A local energy with a node for a quadratic-plus-quartic potential in three dimensions

(a) A particle in three dimensions has H = −∇² + V with V = r⁴/2 + 4r² (ħ²/2m = 1). E₀ < E₁ < … are its levels with angular momentum ℓ = 1. Bound the excited level E₁.
(b) As in (a), with V = r⁴/2 + 9r².

Bounds are rounded outwards (lower ones down, upper ones up). Gaps and percentages come from the rounded numbers as printed.

(a) Writing ψ = rYf(r), with Y a spherical harmonic, makes f a radial function in 5 dimensions, with ∇²f = f″ + 4f′/r and weight r⁴.

Let ξ = P exp(−∫W dr) have one node. States that vanish at ξ's node form a subspace of codimension one, on which Barta's argument works on each side, so E₁ ≥ inf U with U = Hξ/ξ = V + div W − W² + (2WP′ − ∇²P)/P and div W = W′ + 4W/r. W is chosen to cancel the pole, and primes mean d/dr.

Take P = r² − 1 and W = 5r/2. Then
  2WP′ − ∇²P = 10r² − 10 = 10(r² − 1)
  V + div W − W² = r⁴/2 − 9r²/4 + 25/2
  U = r⁴/2 − 9r²/4 + 45/2
  U − 639/32 = r⁴/2 − 9r²/4 + 81/32 = (1/2)(r² − 9/4)² ≥ 0
so E₁ ≥ 639/32 > 19.96.

Upper bound. The eigenvalues of H on any two-dimensional subspace, its Ritz values, lie above E₀ and E₁ in turn. Take φ = e^(−5r²/4) and the orthogonal χ = (r² − 1)φ. Matrix elements are taken as (g, Hh) = ∫(g′h′ + Vgh). Averaging over the normalized φ², ⟨rⁿ⁺²⟩/⟨rⁿ⟩ = (n + 5)/5, so ⟨r²⟩ = 1, ⟨r⁴⟩ = 7/5, ⟨r⁶⟩ = 63/25 and ⟨r⁸⟩ = 693/125. Then
  (φ, Hφ) = ⟨r⁴/2 + 41r²/4⟩ = 7/10 + 41/4 = 219/20
  (φ, Hχ) = ⟨r⁶/2 + 39r⁴/4 − 61r²/4⟩ = 63/50 + 273/20 − 61/4 = −17/50
  (χ, Hχ) = ⟨r⁸/2 + 37r⁶/4 − 30r⁴ + 97r²/4⟩ = 693/250 + 2331/100 − 42 + 97/4 = 2083/250
  ‖χ‖² = ⟨r⁴ − 2r² + 1⟩ = 7/5 − 2 + 1 = 2/5
The Ritz values solve (E − 219/20)(E − 2083/100) = 289/1000, so E₀ ≤ 1589/100 − √((247/50)² + 289/1000) < 10.93 and E₁ ≤ 1589/100 + √((247/50)² + 289/1000) < 20.86.

So 19.96 ≤ E₁ ≤ 20.86, a gap of 9.1% of the spacing E₁ − E₀ (9.92). Numerically (uncertified) E₁ ≈ 20.831. On the same scale the lower bound misses it by 8.8%, and the upper by 0.29%.

(b) Take P = r² − 19/25 and W = 125r/38. Then
  2WP′ − ∇²P = 250r²/19 − 10 = (250/19)(r² − 19/25)
  V + div W − W² = r⁴/2 − 2629r²/1444 + 625/38
  U = r⁴/2 − 2629r²/1444 + 1125/38
  U − 223/8 = r⁴/2 − 2629r²/1444 + 263/152 = (1/2)(r² − 11/6)² + 55r²/4332 + 17/342 ≥ 0
so E₁ ≥ 223/8 > 27.87.

Upper bound. Take φ = e^(−5r²/3) and the orthogonal χ = (r² − 3/4)φ. Averaging over the normalized φ², ⟨rⁿ⁺²⟩/⟨rⁿ⟩ = 3(n + 5)/20, so ⟨r²⟩ = 3/4, ⟨r⁴⟩ = 63/80, ⟨r⁶⟩ = 1701/1600 and ⟨r⁸⟩ = 56133/32000. Then
  (φ, Hφ) = ⟨r⁴/2 + 181r²/9⟩ = 63/160 + 181/12 = 7429/480
  (φ, Hχ) = ⟨r⁶/2 + 1421r⁴/72 − 87r²/4⟩ = 1701/3200 + 9947/640 − 261/16 = −191/800
  (χ, Hχ) = ⟨r⁸/2 + 697r⁶/36 − 1383r⁴/32 + 405r²/16⟩ = 56133/64000 + 131733/6400 − 87129/2560 + 1215/64 = 205119/32000
  ‖χ‖² = ⟨r⁴ − 3r²/2 + 9/16⟩ = 63/80 − 9/8 + 9/16 = 9/40
The Ritz values solve (E − 7429/480)(E − 22791/800) = 36481/144000, so E₀ ≤ 52759/2400 − √((7807/1200)² + 36481/144000) < 15.46 and E₁ ≤ 52759/2400 + √((7807/1200)² + 36481/144000) < 28.51.

So 27.87 ≤ E₁ ≤ 28.51, a gap of 4.9% of the spacing E₁ − E₀ (13.0). Numerically (uncertified) E₁ ≈ 28.491. On the same scale the lower bound misses it by 4.8%, and the upper by 0.15%.